A two-dimensional donor in a disc with a magnetic field: hypervirial bounds

In effective atomic units, H = ½(−i∇ + A)² − 1/r acts in the 2D continuum region r < 4, with ψ = 0 at r = 4. The vector potential A_φ = 0.25r describes a uniform field B = 0.5. States go as e^(imφ). Use moments of the density to locate E, the lowest level with m = −1, and its force on the wall at r = R = 4, meaning −∂E/∂R at fixed potential. Levels are counted within that sector.

Bounds, including intermediate ones, are rounded outwards (lower ones down, upper ones up), and the e at which the search starts is rounded down. Gaps come from the printed numbers.

Here ½(m/r + A_φ)² = 0.5/r² − 0.25 + 0.03125r². With r = 4x and e = 32E, u = √r × (radial function) obeys −u″ + Qu = eu, where Q = (3/4)/x² − 8/x − 8 + 16x². Let ∫u² dx = 1 and w = u′(1)². For g(0) = 0, the commutator with g∂ + ∂g gives ⟨Dg⟩ = g(1)w, where Dg = ½g‴ + 2(e − Q)g′ − Q′g. So
  g = x: w = 2e + 8⟨1/x⟩ + 16 − 64⟨x²⟩
  g = x²: w = 4e⟨x⟩ − (3/2)⟨1/x⟩ + 24 + 32⟨x⟩ − 96⟨x³⟩
  g = x³: w = 6e⟨x²⟩ + 40⟨x⟩ + 48⟨x²⟩ − 128⟨x⁴⟩
  g = x⁴: w = 8e⟨x³⟩ + (15/2)⟨x⟩ + 56⟨x²⟩ + 64⟨x³⟩ − 160⟨x⁵⟩
  g = x⁵: w = 10e⟨x⁴⟩ + 24⟨x²⟩ + 72⟨x³⟩ + 80⟨x⁴⟩ − 192⟨x⁶⟩
  g = x⁶: w = 12e⟨x⁵⟩ + (105/2)⟨x³⟩ + 88⟨x⁴⟩ + 96⟨x⁵⟩ − 224⟨x⁷⟩
  g = x⁷: w = 14e⟨x⁶⟩ + 96⟨x⁴⟩ + 104⟨x⁵⟩ + 112⟨x⁶⟩ − 256⟨x⁸⟩
  g = x⁸: w = 16e⟨x⁷⟩ + (315/2)⟨x⁵⟩ + 120⟨x⁶⟩ + 128⟨x⁷⟩ − 288⟨x⁹⟩
If Dg > 0 inside and g(1) ≤ 0, the two sides have opposite signs, so no level has that e. Dg is linear in e, so checking two energies excludes all between. The windows below are placed knowing the levels, from local-energy bounds.

The terms −0.25 + 0.03125r² are at least −0.25. Removing the wall at r = 4 lowers every level, to the Coulomb level n = 1 + 1/2 = 3/2, so E ≥ −1²/(2·1.5²) − 0.25 ≥ −0.4723. The search therefore starts at e = −16.

g = x + 4x² − 40x³ + 88x⁴ − 80x⁵ + 27x⁶ has g(1) = 0 and
  x·Dg = e(2x + 16x² − 240x³ + 704x⁴ − 800x⁵ + 324x⁶) + 2 + 112x − 812x² + 1024x³ + (1811/2)x⁴ + 1096x⁵ − 11488x⁶ + 15360x⁷ − 6048x⁸.
At e = −16 that is 2 + 80x − 1068x² + 4864x³ − (20717/2)x⁴ + 13896x⁵ − 16672x⁶ + 15360x⁷ − 6048x⁸, which stays above 1 on 0 < x < 1, coming closest near x = 0.23.
At e = −12 that is 2 + 88x − 1004x² + 3904x³ − (15085/2)x⁴ + 10696x⁵ − 15376x⁶ + 15360x⁷ − 6048x⁸, which stays above 0.09 on 0 < x < 1, coming closest near x = 0.29.
This excludes −16 ≤ e ≤ −12.

g = 6x + 32x² − 367x³ + 968x⁴ − 1140x⁵ + 635x⁶ − 134x⁷ has g(1) = 0 and
  x·Dg = e(12x + 128x² − 2202x³ + 7744x⁴ − 11400x⁵ + 7620x⁶ − 1876x⁷) + 864x − 6396x² + 8848x³ + (20275/2)x⁴ − 1208x⁵ − 107856x⁶ + 203872x⁷ − 142240x⁸ + 34304x⁹.
At e = −12 that is 720x − 7932x² + 35272x³ − (165581/2)x⁴ + 135592x⁵ − 199296x⁶ + 226384x⁷ − 142240x⁸ + 34304x⁹, which stays above 3.9x on 0 < x < 1, coming closest near x = 0.65.
At e = −10 that is 744x − 7676x² + 30868x³ − (134605/2)x⁴ + 112792x⁵ − 184056x⁶ + 222632x⁷ − 142240x⁸ + 34304x⁹, which stays above 0.37x on 0 < x < 1, coming closest near x = 0.61.
This excludes −12 ≤ e ≤ −10.

g = x − 28x² + 113x³ − 67x⁴ − 326x⁵ + 654x⁶ − 467x⁷ + 120x⁸ has g(1) = 0 and
  x·Dg = e(2x − 112x² + 678x³ − 536x⁴ − 3260x⁵ + 7848x⁶ − 6538x⁷ + 1920x⁸) + 50 − 656x + (6243/2)x² − 6216x³ + 9263x⁴ − 27824x⁵ + 43836x⁶ + 24688x⁷ − 131136x⁸ + 119552x⁹ − 34560x¹⁰.
At e = 0 that is 50 − 656x + (6243/2)x² − 6216x³ + 9263x⁴ − 27824x⁵ + 43836x⁶ + 24688x⁷ − 131136x⁸ + 119552x⁹ − 34560x¹⁰, which stays above 0.079 on 0 < x < 1, coming closest near x = 0.51.
At e = 7 that is 50 − 642x + (4675/2)x² − 1470x³ + 5511x⁴ − 50644x⁵ + 98772x⁶ − 21078x⁷ − 117696x⁸ + 119552x⁹ − 34560x¹⁰, which stays above 0.63 on 0 < x < 1, coming closest near x = 0.67.
This excludes 0 ≤ e ≤ 7.

Local-energy bounds show that the lowest level is the only one between e = −10 and 0, with the next Δ ≈ 32.6 higher. For each degree of g, linear programs extend chains of excluded windows inwards from those two values until the steps become small, each aimed part of the way to the known level and checked exactly. On what is left, any g with g(1) = 1 puts w between the extremes of Dg.
degree | new windows | e ≥ | e ≤ | gap/Δ | w ≥ | w ≤ | seconds
4 | 0 | −10 | 0 | 0.31 | 0 | 20 | 0.06
6 | 0 | −10 | 0 | 0.31 | 3 | 19 | 0.09
8 | 13 | −8.5 | −6.9 | 0.049 | 7.3 | 9.1 | 0.3
10 | 13 | −8.17 | −7.59 | 0.018 | 7.74 | 8.36 | 0.4
12 | 16 | −7.84 | −7.67 | 0.0052 | 8.10 | 8.28 | 0.6
14 | 10 | −7.762 | −7.690 | 0.0022 | 8.178 | 8.254 | 0.6
16 | 6 | −7.731 | −7.699 | 9.8e-4 | 8.212 | 8.245 | 0.5
The best of these give −0.2416 ≤ E ≤ −0.2405, and the force w/(2R³) = w/128 lies between 0.06415 and 0.06442.

The eigenfunction has e ≈ −7.705, ⟨1/x⟩ ≈ 2.755, ⟨x⟩ ≈ 0.4425 and ⟨x²⟩ ≈ 0.2249 (uncertified), so the first relation reads w ≈ −15.410 + 22.040 + 16.000 − 14.394 ≈ 8.24.